Two-sided bounds on the three lowest D° levels of charges −2, −3, +4 with masses 4, 1, ∞

Particles 1, 2 and 3 have charges −2, −3, +4 and masses 4, 1, ∞, and move in continuous space. With ħ = 1,
H = p₁²/8 + p₂²/2 − 8/r₁ − 12/r₂ + 6/r₁₂,
where r₁ and r₂ are measured from particle 3.
The D° sector has L = 2 and odd parity. It has no s orbitals, so its continuum starts at E∞ = −32, the 2p energy of the pair (1, 3). Enclose its lowest levels E₁ ≤ E₂ ≤ E₃, relative to the binding energies Bₖ = E∞ − Eₖ.

Bounds and the final ranges are rounded outwards (lower ends down, upper ends up). Gaps, shortfalls and percentages come from the printed numbers, unless stated otherwise.

Dropping the repulsion. Removing the positive term 6/r₁₂ lowers every level and leaves the hydrogenic energies −128/n₁² − 72/n₂², of which those with both particles above 2p lie in the continuum. So E₁ ≥ −40.0000 (2p3d), E₂ ≥ −36.5000 (2p4d), E₃ ≥ −34.8800 (2p5d) and E₄ ≥ −34.0000 (2p6d). Particle 1's orbital is named first, and the two are coupled to L = 2. The radial functions begin 2p ∝ r₁ exp(−16r₁), 3d ∝ r₂² exp(−4r₂), 4d ∝ r₂²(1 − r₂) exp(−3r₂), 5d ∝ r₂²(1 − 1.6r₂ + 0.549r₂²) exp(−2.4r₂) and 6d ∝ r₂²(1 − 2r₂ + (8/7)r₂² − (4/21)r₂³) exp(−2r₂).

Bazley's projection. Part of the repulsion can be put back: summed over the lowest j of these states, Cauchy–Schwarz gives 1/r₁₂ ≥ Σ |m⟩(D⁻¹)ₘₙ⟨n| with Dₘₙ = ⟨m|r₁₂|n⟩. For 2p3d, 2p4d, 2p5d and 2p6d,
D ≈ [0.890, −0.278, −0.108, −0.0634; −0.278, 1.76, −0.512, −0.201; −0.108, −0.512, 2.88, −0.790; −0.0634, −0.201, −0.790, 4.25],
6D⁻¹ ≈ [7.25, 1.35, 0.589, 0.282; 1.35, 3.91, 0.845, 0.362; 0.589, 0.845, 2.39, 0.493; 0.282, 0.362, 0.493, 1.52],
whose diagonal keeps 92%, 88%, 84% and 77% of their mean repulsions 7.85, 4.44, 2.85 and 1.98. Adding such a matrix, unrounded, to the j energies and diagonalizing gives the bounds below, for some of the j tried. States left out keep their energies, and are named in brackets where they set a bound.
j | up to | E₁ ≥ | E₂ ≥ | E₃ ≥ | E₄ ≥
1 | 2p3d | −36.5000 (2p4d) | −34.8800 (2p5d) | −34.0000 (2p6d) | −33.4694 (2p7d)
2 | 2p4d | −34.8800 (2p5d) | −34.0326 | −34.0000 (2p6d) | −33.4694 (2p7d)
3 | 2p5d | −34.0404 | −34.0000 (2p6d) | −33.4694 (2p7d) | −33.1250 (2p8d)
4 | 2p6d | −34.0404 | −33.4694 (2p7d) | −33.1421 | −33.1250 (2p8d)
5 | 2p7d | −34.0404 | −33.1422 | −33.1250 (2p8d) | −32.8889 (2p9d)
6 | 2p8d | −34.0404 | −33.1422 | −32.8889 (2p9d) | −32.7289
7 | 2p9d | −34.0404 | −33.1422 | −32.7289 | −32.7200 (2p10d)
8 | 2p10d | −34.0404 | −33.1422 | −32.7289 | −32.5951 (2p11d)
9 | 2p11d | −34.0404 | −33.1422 | −32.7289 | −32.5052
14 | 2p16d | −34.0403 | −33.1422 | −32.7289 | −32.5052

Temple and Lehmann. Take the bound on E₄, rounded down, as ρ = −32.506. No level lies between E₃ and ρ, so (H − E₃)(H + 32.506) ≥ 0. Any ψ with ⟨H⟩ < −32.506 and variance σ² then gives E₃ ≥ ⟨H⟩ − σ²/(−32.506 − ⟨H⟩). Temple's bound uses the third Rayleigh–Ritz function, and Lehmann's the function that maximizes the right-hand side, among
ψ = [Aw₂P(Ω) + Aw₁P(Ω − 2)] exp(−16r₁ − 1.2r₂) + [Aw₂P(Ω − 2) + Aw₁P(Ω − 3)] exp(−16r₁ − 4.4r₂) + [Aw₂P(Ω − 1) + Aw₁P(Ω − 2)] exp(−18r₁ − 18r₂),
where wⱼ = xⱼ + iyⱼ, A = w₁z₂ − z₁w₂, and each P(n) is any polynomial of degree n in r₁, r₂, r₁₂ (absent for n < 0). For φ = Aw₂ exp(−16r₁ − 1.2r₂), with θᵢ the angle at particle i,
Hφ/φ ≈ −32.72 − 8.4/r₂ + 6/r₁₂,
[H, r₁₂]φ/φ ≈ −3.5/r₁₂ + 4 cos θ₁ + 1.2 cos θ₂ + w₁/(w₂r₁₂),
so a factor 1 + 2.4r₁₂ cancels φ's pole at r₁₂ = 0. The table gives the Ritz upper bound, that function's variance, the two lower bounds, and the gap from Lehmann to Ritz.
Ω | terms | Ritz | σ² | Temple | Lehmann | gap/B₃ | seconds
1 | 5 | −11.94 | 92.8 | – | – | – | 0.02
2 | 17 | −32.72 | 0.0380 | −32.90 | −32.84 | 0.17 | 0.09
3 | 43 | −32.7253 | 0.00479 | −32.748 | −32.740 | 0.020 | 0.2
4 | 89 | −32.72542 | 2.60e-4 | −32.7267 | −32.72607 | 9.0e-4 | 0.5
5 | 161 | −32.7254284 | 1.47e-5 | −32.725496 | −32.725469 | 5.6e-5 | 1
6 | 265 | −32.7254285 | 1.26e-6 | −32.7254343 | −32.7254317 | 4.4e-6 | 4
Up to Ω = 1 the Ritz value exceeds −32.506, so no lower bound is given. Interval arithmetic certifies −32.7254317 ≤ E₃ ≤ −32.7254285, and the upper bound gives the scale B₃ ≈ 0.7254.

A certificate of 10 terms:
ψ = (1 − 0.73r₂ − 0.0086r₁₂ + 0.087r₂² + 0.0083r₂³ + 0.00049r₂²r₁₂) Aw₂ exp(−16r₁ − 1.2r₂) + (0.2 − 1.7r₂ + 2.1r₁₂) Aw₂ exp(−16r₁ − 4.4r₂) + (−0.16) Aw₁ exp(−16r₁ − 4.4r₂)
has ⟨H⟩ ≈ −32.7231 and σ² ≈ 0.00418. Subtracting 0.00418/0.2171 gives E₃ ≥ −32.743, which is 0.024 B₃ short of the upper bound. Refitting without each term in turn, with unrounded coefficients, multiplies the shortfall by 2.2, 1.6, 1.2, 1.1, 1.1, 1.1, 1.2, 1.4, 3.3, 1.2. With so few terms the bound is still weaker than Bazley's −32.7289.

Uncertified moments of three trial functions for E₃, where a cusp is the mean logarithmic slope of ψ/A at contact:
function | Ritz, Ω = 2 | Lehmann, Ω = 2 | Ritz, Ω = 6
⟨r₁⟩ | 0.1562 | 0.1563 | 0.1563
⟨r₂⟩ | 5.759 | 5.957 | 5.703
⟨r₁₂⟩ | 5.761 | 5.960 | 5.706
⟨1/r₁₂⟩ | 0.2383 | 0.2087 | 0.2417
cusp in r₁ (Kato's value: −16) | −16.00 | −16.00 | −16.00

Level 2. The lower bound on E₃, rounded down, now serves as ρ = −32.726, with
ψ = [Aw₂P(Ω) + Aw₁P(Ω − 2)] exp(−16r₁ − 1.2r₂) + [Aw₂P(Ω − 1) + Aw₁P(Ω − 2)] exp(−18r₁ − 18r₂). Its first term has Hφ/φ ≈ −32.72 − 8.4/r₂ + 6/r₁₂.
Ω | terms | Ritz | σ² | Temple | Lehmann | gap/B₂ | seconds
1 | 5 | −33.059 | 0.0575 | −33.24 | −33.20 | 0.12 | 0.02
2 | 16 | −33.120 | 0.0672 | −33.30 | −33.154 | 0.030 | 0.08
3 | 38 | −33.1327 | 0.0669 | −33.30 | −33.1390 | 0.0056 | 0.2
4 | 75 | −33.1347 | 0.0517 | −33.27 | −33.1367 | 0.0018 | 0.4
5 | 131 | −33.1352 | 0.0297 | −33.208 | −33.1365 | 0.0011 | 0.9
6 | 210 | −33.13545 | 0.0128 | −33.167 | −33.13640 | 8.4e-4 | 2
So −33.13640 ≤ E₂ ≤ −33.13545, and the upper bound gives the scale B₂ ≈ 1.135.

A certificate of 9 terms:
ψ = (r₂ + 0.11r₁₂ − 0.063r₂² − 0.57r₁r₂ + 0.57r₁r₁₂ − 0.019r₁₂² − 0.13r₂³ + 0.2r₁r₂² − 0.2r₁r₂r₁₂) Aw₂ exp(−16r₁ − 1.2r₂)
has ⟨H⟩ ≈ −32.88152 and σ² ≈ 0.0401. Subtracting 0.0401/0.15552 gives E₂ ≥ −33.1394, which is 0.0035 B₂ short of the upper bound. Refitted without each term in turn, the shortfall grows by factors of 3.2, 1.1, 1.0, 1.1, 1.1, 1.2, 5.1, 1.1, 1.1.

What mattered for E₂. With the space at Ω = 4 restricted in one way at a time, the unrounded bounds lie this far from the unrounded Ritz value at Ω = 6, in units of B₂:
restriction | terms | Ritz above | Lehmann below
full space | 75 | 6.4e-4 | 0.0011
without exp(−18r₁ − 18r₂) | 45 | 9.8e-4 | 0.0011
no r₁₂ in P | 37 | 0.0016 | 0.0032
even powers of r₁₂ in P | 49 | 0.0014 | 0.0013
P linear in r₁₂ | 59 | 6.5e-4 | 0.0011
P quadratic in r₁₂ | 70 | 6.5e-4 | 0.0011
only the factor Aw₂ | 55 | 7.7e-4 | 0.0011
exact cusps for each factor and exponential | 46 | 0.030 | 0.0011

Level 1. The lower bound on E₂, rounded down, now serves as ρ = −33.137, with
ψ = [Aw₂P(Ω) + Aw₁P(Ω − 2)] exp(−16r₁ − 3.4r₂) + [Aw₂P(Ω − 1) + Aw₁P(Ω − 2)] exp(−18r₁ − 18r₂). Its first term has Hφ/φ ≈ −37.78 − 1.8/r₂ + 6/r₁₂.
Ω | terms | Ritz | σ² | Temple | Lehmann | gap/B₁ | seconds
0 | 1 | −33.1 | 4.77 | – | – | – | 0.01
1 | 5 | −33.85 | 1.38 | −35.8 | −34.57 | 0.36 | 0.02
2 | 16 | −33.991 | 0.552 | −34.64 | −34.065 | 0.037 | 0.08
3 | 38 | −34.0194 | 0.152 | −34.20 | −34.0289 | 0.0047 | 0.2
4 | 75 | −34.0240 | 0.0292 | −34.057 | −34.0251 | 5.4e-4 | 0.4
5 | 131 | −34.02461 | 0.00422 | −34.0294 | −34.02474 | 6.4e-5 | 0.9
6 | 210 | −34.024684 | 4.98e-4 | −34.02525 | −34.024696 | 5.9e-6 | 3
Up to Ω = 0 the Ritz value exceeds −33.137, so no lower bound is given. At Ω = 2, by the unrounded values, Lehmann gives up about 0.025 in ⟨H⟩ to cut σ² from 0.552 to 0.0813. So −34.024696 ≤ E₁ ≤ −34.024684, and the upper bound gives the scale B₁ ≈ 2.025.

A certificate of 8 terms:
ψ = (1 + 0.96r₂ + 0.96r₁₂ − 2.3r₁r₂ + 2.3r₁r₁₂ − 0.18r₁₂² + 1.2r₂³) Aw₂ exp(−16r₁ − 3.4r₂) + (−0.5r₁) Aw₁ exp(−16r₁ − 3.4r₂)
has ⟨H⟩ ≈ −34.0065 and σ² ≈ 0.0260. Subtracting 0.0260/0.8695 gives E₁ ≥ −34.037, which is 0.0061 B₁ short of the upper bound. Refitted without each term in turn, the shortfall grows by factors of 18, 3.0, 3.0, 2.2, 2.2, 1.4, 39, 1.4.

Lehmann's bound on E₁ at Ω = 4, with other proved values of ρ, each rounded down, and its shortfall from the upper bound −34.024684:
level that ρ bounds, and how | ρ | E₁ ≥ | shortfall/B₁
E₂, Bazley, j = 3 | −34 | −34.113 | 0.044
E₂, Bazley, j = 14 | −33.143 | −34.0252 | 2.5e-4
E₂, as above | −33.137 | −34.0251 | 2.1e-4

Bazley's slack. At j = 14, with an eigenvector of about 0.714 2p4d − 0.688 2p3d − 0.13 2p5d + 0.0013 2p8d + …, the bound E₁ ≥ −34.0403 falls short of the best upper bound by 0.0077 B₁. By the unrounded bounds, adding the single state 3p3d recovers 1.6% of the shortfall, 3d3p 7.7%, 3d4p 0.67%, 3d4f 34% and 4p3d 0.17%. Adding 3p4d recovers under 0.001%. These gains needn't add, and these states together recover 43%.

What follows. Far out, particle 2 feels −6/r, so B = 18/ν² defines an effective quantum number ν. The last 3 columns show how far each lower bound falls short of the best upper one, divided by that level's scale.
k | Bₖ | ν | no repulsion | Bazley | Lehmann
1 | 2.024684 to 2.024696 | 2.981 to 2.982 | 3.0 | 0.0077 | 5.9e-6
2 | 1.13545 to 1.13640 | 3.979 to 3.982 | 3.0 | 0.0059 | 8.4e-4
3 | 0.7254285 to 0.7254317 | 4.981 to 4.982 | 3.0 | 0.0048 | 4.4e-6